Josephson array at offset charge 1/2 on the hyperkagome lattice: moment bootstrap

On the infinite hyperkagome lattice (corner-sharing triangles in three dimensions), each site has a phase θ and an integer charge n = −i∂/∂θ. A site has 4 neighbours. With ν = n − 1/2 and θ_ij = θ_i − θ_j,
H = ½ Σ ν_i² − ½ Σ_⟨ij⟩ cos θ_ij.
Bound the ground-state energy per site, e.

Bounds and proved ranges are rounded outwards (lower ends down, upper ends up). Gaps come from the rounded bounds.

A first lower bound is an uncertainty relation. Let C + iS = ½ Σ_j exp i(θ − θ_j) around a site, so that C² + S² ≤ 4. For A = ν − i(0.4)S, A†A ≥ 0 reads ν² ≥ 0.4C − 0.16S². A site's energy is at least ½ν² − ½C ≥ 0.08C² − 0.3C − 0.32, so e ≥ −0.60125. Using instead ν² ≥ 1/4 and C ≤ 2 gives −7/8.

Trial states give the upper bounds −0.340 from a mean-field product with ⟨n⟩ = 0.50 and |⟨exp iθ⟩| = 0.77; −0.352 from a product of clusters of 3 sites.

The bootstrap works with the moments of a large periodic lattice's ground state, which stays a ground state when averaged over the space group, complex conjugation, the global phase and (θ, ν) → (−θ, −ν). Let 1 be a neighbour of site 0, with a prime for another such neighbour, and average over the choices. Products are Weyl-ordered. Then
e = ½⟨ν²⟩ − ⟨cos(θ₀ − θ₁)⟩.
Minimizing this under constraints that the ground state obeys gives a lower bound. For any operators O, the matrix ⟨O†O′⟩ is positive (positivity), and ⟨[H, O]⟩ = 0 (stationarity). As no O can lower the energy, the matrix G(O, O′) = ½⟨O†[H, O′] + O′†[H, O]⟩ is positive too (stability). For example,
⟨[H, ν₀ exp i(θ₀ − θ₁)]⟩ = −1/4 − ¾⟨cos(θ₁ − θ₁′)⟩ − ⟨ν₀ν₁ cos(θ₀ − θ₁)⟩ + ⟨ν₀² cos(θ₀ − θ₁)⟩ + ¼⟨cos(2θ₀ − 2θ₁)⟩ + ¾⟨cos(2θ₀ − θ₁ − θ₁′)⟩ = 0
G(ν, ν) = ⟨cos(θ₀ − θ₁)⟩
G(exp(iθ), exp(iθ)) = 1/2
G(ν exp(iθ), ν exp(iθ)) = 1/8 + (3/2)⟨ν²⟩ + ⟨cos(θ₀ − θ₁)⟩
G(exp(iθ), ν exp(iθ)) = 1/4 + ⟨ν²⟩

The first rung is positivity for the operators 1, ν₀, and ν_j and exp ±iθ_0j for the 4 neighbours j of site 0. Later rungs add stationarity and stability, which grow with the moments in use, and these groups of operators (not counting any that the first rung has):
phases (29 operators): exp iθ within three steps
far (28 operators): ν and exp iθ_ij on bonds with an end within one step
two-step (28 operators): exp iθ_ik for two-step paths ijk that contain site 0
doubles (44 operators): exp 2iθ_ij on bonds at site 0, and exp ±i(θ_ji + θ_jk) for paths ijk that contain site 0
kicks (26 operators): exp iθ_i times 1, ν_i, ν_j or exp iθ_ij on the same bonds
currents (16 operators): ν_i exp ±iθ_ij there
integers: ⟨O†N(N − 1)O′⟩ is positive for phase factors O, as N = n₀ or n₀ + n_j is a whole number
Each dual certificate is checked in interval arithmetic. Its residual is controlled by a priori bounds from ⟨ν²⟩ ≤ 2.3, which holds because e is at most the energy of n = 0.

Each row keeps the earlier constraints. Where there was a choice, the first column shows the gap that each candidate would leave, and the best was taken. Gaps to −0.352 are relative to the best trial state's gain over the state n = 0, which is 1/8 + 0.352 = 0.477.
gap if added | added | moments | largest matrix | e ≥ | gap | seconds (other candidates excluded)
– | first rung | 11 | 14 | −0.497 | 30% | 0.01
phases 30%, far 26%, two-step 25%, doubles 19%, kicks 19%, currents 19%, integers 30%, stationarity 30%, stability 30% | kicks | 33 | 26 | −0.442 | 19% | 0.03
phases 16%, far 16%, two-step 17%, doubles 19%, currents 19%, integers 19%, stationarity 19%, stability 18% | far | 68 | 42 | −0.427 | 16% | 0.04
phases 16%, two-step 16%, doubles 15%, currents 15%, integers 16%, stationarity 16%, stability 16% | currents | 89 | 58 | −0.423 | 15% | 0.07
phases 15%, two-step 14%, doubles 12%, integers 14%, stationarity 13%, stability 13% | doubles | 226 | 102 | −0.411 | 12% | 0.3
phases 12%, two-step 12%, integers 12%, stationarity 12%, stability 11% | stability | 531 | 102 | −0.406 | 11% | 1
phases 11%, two-step 11%, integers 11%, stationarity 11% | stationarity | 531 | 102 | −0.404 | 11% | 1
phases 11%, two-step 11%, integers 11% | two-step | 642 | 126 | −0.404 | 11% | 2
phases 11%, integers 11% | phases | 841 | 126 | −0.404 | 11% | 2
– | integers | 908 | 126 | −0.404 | 11% | 3
The last rung has 87 stationarity equations. Its gap is 12% without currents, 12% without doubles, 12% without far, 12% without stability and still 11% without any one of stationarity, two-step, phases, kicks or integers.

Some optimal moments of the first and last rungs follow. They are uncertified, and quantities at an optimum use their unrounded values. Extremizing a moment on the last rung, with the energy held below the best trial state's, proves a range for it. A dash marks a first-rung moment that isn't in e.
moment | first rung | last rung | proved range
⟨ν²⟩ | 0.38 | 0.52 | 0.44 to 0.63
⟨cos(θ₀ − θ₁)⟩ | 0.69 | 0.66 | 0.57 to 0.69
⟨ν₀ν₁⟩ | – | −0.09 | −0.14 to −0.00002
⟨cos(2θ₀ − 2θ₁)⟩ | – | 0.20 | 0.10 to 0.24
At the last optimum, G(exp(iθ), ν exp(iθ))² ≤ G(exp(iθ), exp(iθ)) G(ν exp(iθ), ν exp(iθ)) reads 0.770² ≤ 0.500 × 1.57. In all, −0.404 ≤ e ≤ −0.352. Fitted to the last rung's moments, the operator A ≈ ν₀ − 0.42i Σ_j sin θ_0j + 0.069i Σ_j sin 2θ_0j has ⟨A†A⟩ = 0.020 before rounding, against 0.52 for its first term alone, so its square is a nearly tight constraint.

With kicks, far, currents, doubles and stability added, at other Josephson couplings:
factor | e ≥ | trial state's e | ⟨ν²⟩
1/4 | −0.024 | 0.042 | 0.01 to 0.35
1/2 | −0.115 | −0.072 | 0.07 to 0.46
2 | −1.124 | −1.075 | 0.63 to 0.91
4 | −2.74 | −2.61 | 1.01 to 1.29